Delsarte–Yudin and Cohn–Woo three-point bounds for 37 particles on the sphere S¹³ with the Coulomb repulsion 1/r

N = 37 classical particles lie on the unit sphere in ℝ¹⁴, and r is the chord between two. The energy E sums 1/r over all 666 pairs, and E₀ is its minimum.

Bounds are rounded outwards (lower ones down, upper ones up). The percentages that pairs and triples leave or close come from the printed bounds.

With t = x·y = 1 − r²/2, a pair has f(t) = 1/(2 − 2t)^(1/2). The zonal polynomials of S¹³ are P₁ = t, P₂ = (14t² − 1)/13, P₃ = (16t³ − 3t)/13, P₄ = (96t⁴ − 32t² + 1)/65, … By the addition theorem, each structure factor S_k = 1 + (2/37) Σ_pairs P_k(t) is a sum of squares. For h = Σ c_k P_k,
E = 684.5 c₀ − 18.5 h(1) + Σ_pairs (f − h) + 18.5 Σ_(k≥1) c_k S_k,
so E₀ ≥ 684.5 c₀ − 18.5 h(1) if h ≤ f and c₁, c₂, … ≥ 0.

Where should h touch f? The uniform moments are ⟨t^j⟩ = 0, 1/14, 0, 3/224, … If S₁ to S_m vanished, a particle's 36 partners would have Σ t^j = 37⟨t^j⟩ − 1 = −1, 23/14, −1, −113/224, … up to j = m. Rule m, the Gauss or Radau quadrature for these sums, puts w partners at each root t of a polynomial. As f's derivatives are nonnegative, its Hermite interpolant there is an h ≤ f. Each has c_k ≥ 0, and proves E₀ ≥ 18.5 Σ w f. The last column is the rule's own 1 + Σ w P_(m+1)(t), which no real configuration can make negative. All entries are calculated from the unrounded t and w.
m | polynomial | t (w) | f(t) | lower bound | S_(m+1)
1 | 36t + 1 | −1/36 (36) | 0.6975 | 464.52 | −1.7
2 | (t + 1)(490t − 9) | −1 (1.63), 0.018 (34.37) | 0.5000, 0.7137 | 468.86 | −0.78
3 | 308t² + 182t − 9 | −0.637 (3.88), 0.046 (32.12) | 0.5527, 0.7239 | 469.820 | 1.7
At m = 4, the rule has a root outside (−1, 1). Rule 3 has S₅ = 1.1, S₆ = 0.82, S₇ = 1.0, S₈ = 1.0, S₉ = 1.0, and nothing negative up to k = 16, so by duality those degrees add nothing.

For an explicit h of degree 3, round the nodes to −0.6, −0.6, 0, 0 (doubled where h is tangent). Calculated unrounded and shown to 6 decimals, f's divided differences are
order 0: 0.559017, 0.559017, 0.707107, 0.707107
order 1: 0.174693, 0.246816, 0.353553
order 2: 0.120206, 0.177895
order 3: 0.096149
h = 0.559017 + 0.174693(t + 0.6) + 0.120206(t + 0.6)² + 0.096149(t + 0.6)²t
= 0.707107 + 0.353553t + 0.235584t² + 0.096149t³
= 0.723934 + 0.371581 P₁ + 0.218757 P₂ + 0.078121 P₃.
Here f − h = (t + 0.6)²t² f⁽⁴⁾(ξ)/24 ≥ 0, h(1) = 1.392393 and E₀ ≥ 469.77.

Could real particles follow rule 3? Call its shells A, B. The polynomials ℓ_a = Σ ℓ_ak P_k that are 1 on shell a and 0 on the others are 0.0672 − 1.4648 P₁, 0.9328 + 1.4648 P₁. Sums of their products would be uniform averages, so a pair in shell c, at t, would carry 37 Σ ℓ_ak ℓ_bk P_k(t)/n_k − ℓ_a(1)δ_bc − ℓ_b(1)δ_ac triangles with the other sides a and b, where n_k = 1, 14 counts harmonics. The table uses the unrounded t and ℓ.
ab on c | Gram determinant | count
AA on A | −0.733 | −0.649
AB on A | 0.224 | 3.533
BB on A | 0.588 | 28.582
AA on B | 0.224 | 0.427
AB on B | 0.588 | 3.457
BB on B | 0.994 | 27.658
The count is negative for AA on A. About one particle, each of its B partners would see others at azimuthal cosines −0.64 (×3.457), 0.044 (×27.658), so (from the unrounded values) their structure factors on S¹² would start 0, 0, 0.12, 1.65, 1.11, 0.8.

For three distinct particles x, y, z let u = x·y, v = x·z, p = y·z − uv and q = (1 − u²)(1 − v²). The zonal polynomials of the azimuths about x become Q₀ = 1, Q₁ = p, Q₂ = (13p² − q)/12, Q₃ = (5p³ − pq)/4, Q₄ = (85p⁴ − 30p²q + q²)/56, Q₅ = (323p⁵ − 170p³q + 15pq²)/168, … Averaged over triples, M_k[i, j] = 35⟨u^i v^j Q_k⟩ + ⟨u^(i+j) (1 − u²)^k⟩ is positive semidefinite, by the same addition theorem, and the Gram determinant requires q ≥ p². A semidefinite program adds this up to total degree D, and interval arithmetic verifies its bound.
D | moments | nearest shells t (w) with w > 0.06, uncertified | lower bound | seconds
6 | 22 | −1 (0.2), −0.61 (3.7), 0.02 (20), 0.09 (12.1) | 469.879 | 0.1
8 | 40 | −0.75 (2.2), −0.22 (4.8), 0.06 (28.7), 0.46 (0.2) | 470.081 | 0.7
10 | 66 | −1 (0.2), −0.73 (2), −0.32 (1.2), −0.02 (23.8), 0.16 (8.8) | 470.137 | 0.8
12 | 101 | …, −0.89 (0.3), −0.68 (2.2), −0.16 (1.5), 0.004 (27.2), 0.22 (4.6) | 470.1648 | 3.4
14 | 146 | −1 (0.2), −0.69 (2.6), 0 (29.1), 0.23 (4.2) | 470.1659 | 6.3
16 | 203 | −1 (0.2), −0.69 (2.6), 0 (29.1), 0.23 (4.2) | no gain | 11

The best of 1000 numerical descents has, numerically, 2 kinds of site (32 + 5). Its pairs lie at t = −0.809 (×5), −0.799 (×32), −0.372 (×16), 0 (×544), 0.171 (×32), 0.309 (×5), 0.314 (×32), where f = 0.5257, 0.5272, 0.6037, 0.7071, 0.7766, 0.8507, 0.8538 (at the unrounded t). Its verified energy gives 470.1659 ≤ E₀ ≤ 470.2492. Random positions average 485.87, so the correlation energy (the amount that the upper bound saves) is 15.62. Pairs alone leave 2.7% of the correlation energy. Triples close 13.7% of that at D = 6, 60.8% at D = 8, 73.9% at D = 10, 80.3% at D = 12, 80.6% at D = 14 and 80.6% at D = 16, leaving 0.53%.

At D = 8 the gain over pairs (uncertified) falls to 50% without M₀, 20% without M₁ and 57% without M₂. It stays above 95% without any one of q ≥ p², M₃ and M₄. At D = 14, S₁ to S₅ are 0, 0.0041, 0.026, 1.9, 0.76 in the relaxed optimum (where 0 means under 10⁻⁴) and 0, 0.0055, 0, 2.0, 0.63 in the trial. On the trial, the certificate's slack comes from M₃ (39%), M₂ (30%), penalized triangles (17%), pairs off the contacts (11%) and smaller terms (3%). No pair's slack can exceed the gap, so interval bounds on it show that a ground state has every r ≥ 0.4.